Rydberg blockade on a 16-site patch of the square lattice, at detuning Δ = 0

16 atoms sit on a square grid of spacing 1 (dots are empty):
  .  1  2  .  .
  .  3  4  .  .
  .  .  5  6  7
  8  9 10 11 12
  .  . 13 14 15
  .  .  . 16  .
A radius of 2.1 blockades 48 pairs. No such pair may be doubly excited. In units of half the Rabi frequency, H = −Σ σˣᵢ − Δk on the allowed configurations, where k counts excited atoms and Δ = 0. Bound the lowest energy E₀.

Bounds, including those on Hψ/ψ, ⟨k⟩ and the cliques' levels, are rounded outwards (lower ones down, upper ones up). Widths come from the printed bounds.

Keeping the blockade only inside the cliques {1}, {2,3,4,5}, {6,7,12}, {8,9,10}, {11,13,14,15,16} enlarges the space, which can only lower the energy. Each clique is then a superatom whose drive grows as √size, with lowest level −√5 > −2.237, −√4 = −2, −√3 > −1.733 and −√1 = −1, so E₀ ≥ −2.237 − 2 − 2×1.733 − 1 = −8.703.

Off-diagonal elements are ≤ 0, so E₀ ≥ min Hψ/ψ for any ψ > 0 (Barta). The N(k) configurations with k excitations leave at most F(k) atoms free to be excited. Take ψ = 0.56ᵏ. Then Hψ/ψ (last column) is lowest for an excited set that leaves the most free:
k | N | such a set | its free atoms | F | −k/0.56 − 0.56F ≥
0 | 1 | {} | {1…16} | 16 | −8.96
1 | 16 | {8} | {1…7,11…16} | 13 | −9.07
2 | 72 | {1,8} | {5,6,7,11…16} | 9 | −8.62
3 | 110 | {8,12,16} | {1…5} | 5 | −8.16
4 | 51 | {1,5,8,12} | {16} | 1 | −7.71
5 | 1 | {1,5,8,12,16} | {} | 0 | −8.93
So this ψ gives E₀ ≥ −9.07. From above, ψ = 0.5ᵏ weights the rows by N×0.25ᵏ ≈ 1, 4, 4.50, 1.72, 0.199, 0.000977. The unrounded weights give ⟨k⟩ ≥ 1.660, so E₀ ≤ −(2/0.5)⟨k⟩ ≤ −6.64.

Now let ψ be any function of k. Barta gives E₀ ≥ −8.49 if every ratio r(k) = ψ(k+1)/ψ(k) has F(k)r(k) ≤ 8.49 − k/r(k−1). Rounding each down:
  r(0) = 8.49/16 → 0.53
  r(1) = (8.49 − 1/0.53)/13 → 0.507
  r(2) = (8.49 − 2/0.507)/9 → 0.505
  r(3) = (8.49 − 3/0.505)/5 → 0.509
  r(4) = (8.49 − 4/0.509)/1 → 0.631
and finally 8.49 − 5/0.631 ≈ 0.57 ≥ 0. This is a tridiagonal eigenproblem with squared off-diagonals (k+1)F(k) = 16, 26, 27, 20, 5. Rayleigh's upper bound replaces F(k) by its mean (k+1)N(k+1)/N(k), giving 16, 2²×72/16 ≈ 18.0, 3²×110/72 ≈ 13.8, 4²×51/110 ≈ 7.42, 5²×1/51 ≈ 0.490.

Barta's and Rayleigh's bounds, each optimized separately, with parameters counted after symmetry and widths relative to the 6.9038 that driving provably gains:
  ψ(k), from the two tridiagonal eigenvalues (5 parameters): [−8.4818, −6.6783], 26%
  a factor per excited atom (16 parameters): [−8.0412, −6.8784], 17%
  × a function of k (20 parameters): [−7.4469, −6.8855], 8.1%
  × a factor per free atom (33 parameters): [−7.0003, −6.9027], 1.4%
  × pair factors at distance 2 in the blockade graph (75 parameters, 0.2 s): [−6.9526, −6.9034], 0.71%
  eigenvector (all 251 configurations): [−6.9039, −6.9038]

Elsewhere ψ(k) gives [−3.42, −3.04] at Δ = −4, [−13.92, −11.29] at Δ = 2 and [−100.26, −100.02] at Δ = 20. For large Δ the ends approach −5Δ − 5/Δ and −5Δ − 0.490/Δ.